Lehmann's bounds on three ¹Σ⁺ levels of LiH₃⁴⁺ (line with spacings R, 3R/2 and R, R = 1.5 bohr)

Two electrons move in the continuum around fixed nuclei: Li, H(1), H(2) and H(3) lie on a line in that order, with spacings R, 3R/2 and R, where R = 1.5. In atomic units Ĥ = h₁ + h₂ + 1/r₁₂, with h = −∇²/2 − 3/r_Li − 1/r_H(1) − 1/r_H(2) − 1/r_H(3). Energies omit the nuclear repulsion, 1/1.5 + 3/1.5 + 1/2.25 + 1/3.75 + 3/3.75 + 3/5.25 ≈ 4.749. The point group is C∞v, of whose rotations about the z axis only multiples of 45° are used to sort the states. In the sector ¹Σ⁺ (totally symmetric), the levels are E₀ ≤ E₁ ≤ …, with each multiplet counted once. Enclose the lowest few together.

Energy bounds are rounded outwards (lower ones and ρ down, upper ones up), and certified gaps are rounded up. Heights above E₀ and their percentages come from the printed bounds.

The states of h below −0.79 are counted by the eigenvalues above 1 of its Birman–Schwinger kernel. Expanding that in 2024 Sturmians, with a bound on the rest, shows that eigenvalue number 32 is at most 0.976, so there are only 31: 11×σ + 6×π + 3×δ + φ. Gaussian orbitals |i⟩ approximate those, and 2×π + 5×σ more allow for correlation. Bounds on their residuals prove h ≥ Σ eᵢ|i⟩⟨i| − 0.79(1 − P), where P projects on all 40. These are the main ones used below, with their radius about the centre of charge, their mean inverse distance from each kind of centre (which shows where they sit) and their e:

orbital | √⟨r²⟩ | ⟨1/r_Li⟩ | ⟨1/r_H(1)⟩ | ⟨1/r_H(2)⟩ | ⟨1/r_H(3)⟩ | e
1σ | 1.81 | 2.99 | 0.69 | 0.27 | 0.19 | −5.641
2σ | 1.27 | 0.77 | 1.34 | 0.45 | 0.27 | −2.857
3σ | 2.55 | 0.32 | 0.47 | 1.12 | 0.76 | −2.307
4σ | 2.9 | 0.80 | 0.43 | 0.23 | 0.18 | −1.909
5σ | 2.9 | 0.41 | 0.48 | 0.58 | 0.80 | −1.681
6σ | 3.0 | 0.44 | 0.57 | 0.31 | 0.25 | −1.419
7σ | 3.5 | 0.36 | 0.40 | 0.64 | 0.44 | −1.245

Without repulsion a configuration has its bare energy, the sum of its e. A state with an electron outside P is only known to lie above −5.641 − 0.79 = −6.431, a ceiling on every bound from these orbitals. Bazley's projection restores part of the repulsion: by Cauchy–Schwarz, 1/r₁₂ is at least the operator that is (Q r₁₂ Q)⁻¹ on a set Q of configurations and 0 elsewhere, so that replacement lowers every level.

Alone in Q, a configuration is lifted by 1/⟨r₁₂⟩, which is less than its true ⟨1/r₁₂⟩, while the others stay at their bare energies. The lowest few are:

sector | configuration | bare | ⟨r₁₂⟩ | bare + 1/⟨r₁₂⟩ | ⟨1/r₁₂⟩
¹Σ⁺ | (1σ)² | −5.641 − 5.641 = −11.282 | 0.7335 | −9.92 | 1.87
¹Σ⁺ | 1σ 2σ | −5.641 − 2.857 = −8.498 | 1.748 | −7.93 | 0.773
¹Σ⁺ | 1σ 3σ | −5.641 − 2.307 = −7.948 | 3.903 | −7.69 | 0.324
¹Σ⁺ | 1σ 4σ | −5.641 − 1.909 = −7.550 | 1.846 | −7.01 | 0.766
¹Σ⁺ | 1σ 5σ | −5.641 − 1.681 = −7.322 | 3.831 | −7.06 | 0.408
¹Σ⁺ | 1σ 6σ | −5.641 − 1.419 = −7.060 | 2.889 | −6.71 | 0.441
¹Σ⁺ | 1σ 7σ | −5.641 − 1.245 = −6.886 | 4.126 | −6.64 | 0.360

That projection supplies a ρ ≤ Eₙ. Take the lowest n Ritz functions ψ of K correlated Gaussians, with upper bounds λ and residuals r = (Ĥ − λ)ψ. If their matrix of (Ĥ − x)(Ĥ − ρ) has k negative eigenvalues, then at least k levels lie between x and ρ, so Eₙ₋ₖ > x. That is Lehmann's bound. Even with half its kinetic energy, h is certified to stay above −11.9. So with T the electrons' kinetic energy and any s > 0, Ĥ + c ≥ (T + s)/2 for c = 23.8 + s/2. Dividing the product by Ĥ + c gives a weighted bound, in which (ρ + c)μ takes the place of ‖r‖² when x is near λ, for a certified μ ≥ 2⟨r|(T + s)⁻¹|r⟩. For comparison, "one by one" estimates the gap from applying that to single functions from the top down, each taking as its ρ the better of the result for the level above and Bazley's bound on it.

¹Σ⁺ has 16·17/2 (σ⊗σ) + 8·9/2 (π⊗π) + 3·4/2 (δ⊗δ) + 1·2/2 (φ⊗φ) = 179 configurations. With Q made from the lowest orbitals:

orbitals | size of Q | E₀ ≥ | E₁ ≥ | E₂ ≥ | E₃ ≥
1 | 1 | −9.919 | −8.498 | −7.948 | −7.550
2 | 3 | −9.901 | −7.948 | −7.907 | −7.550
3 | 6 | −9.899 | −7.911 | −7.644 | −7.550
5 | 7 | −9.895 | −7.910 | −7.644 | −7.550
7 | 16 | −9.867 | −7.905 | −7.624 | −7.060
12 | 25 | −9.863 | −7.903 | −7.624 | −7.021
18 | 47 | −9.857 | −7.899 | −7.620 | −7.006
31 | 94 | −9.848 | −7.896 | −7.616 | −6.999
36 | 121 | −9.813 | −7.892 | −7.614 | −6.998
40 | 179 | −9.714 | −7.874 | −7.596 | −6.983

Take n = 3, ρ = −6.983, s = 5 and c = 26.3. In brackets is each Ritz value's gap to its weighted lower bound, with both rounded outwards:

K | λ₀ | λ₁ | λ₂ | seconds
12 | −9.515 (1.896) | −7.780 (2.559) | −7.469 (2.654) | 0.6
24 | −9.552 (0.191) | −7.832 (1.243) | −7.540 (0.994) | 1.4
48 | −9.560 (0.058) | −7.848 (0.161) | −7.566 (0.299) | 3.3
96 | −9.5632 (0.0046) | −7.851 (0.021) | −7.570 (0.042) | 9.6
192 | −9.56342 (0.00037) | −7.8519 (0.0019) | −7.5714 (0.0039) | 34
384 | −9.563441 (0.000046) | −7.85199 (0.00023) | −7.57147 (0.00051) | 130

At K = 384, the certified gaps compare with the estimates from the matrix's diagonal alone:

level | ‖r‖²/(ρ − λ) | unweighted gap | μ(ρ + c)/(ρ − λ) | weighted gap | one by one
E₀ | 0.499/2.580441 ≈ 0.19 | 0.20 | 6.00×10⁻⁶·19.317/2.580441 ≈ 4.5×10⁻⁵ | 0.000046 | 6.5×10⁻⁵
E₁ | 0.401/0.86899 ≈ 0.46 | 0.47 | 9.86×10⁻⁶·19.317/0.86899 ≈ 0.00022 | 0.00023 | 0.00066
E₂ | 0.428/0.58847 ≈ 0.73 | 0.73 | 1.53×10⁻⁵·19.317/0.58847 ≈ 0.00050 | 0.00051 | 0.00050

level | leading configurations (uncertified) | best enclosure | height above E₀
E₀ | (1σ)² 96% | [−9.563487, −9.563441] | —
E₁ | 1σ 2σ 68%, 1σ 3σ 30% | [−7.85222, −7.85199] | [1.711221, 1.711497] (±0.0081%)
E₂ | 1σ 3σ 65%, 1σ 2σ 25% | [−7.57198, −7.57147] | [1.991461, 1.992017] (±0.014%)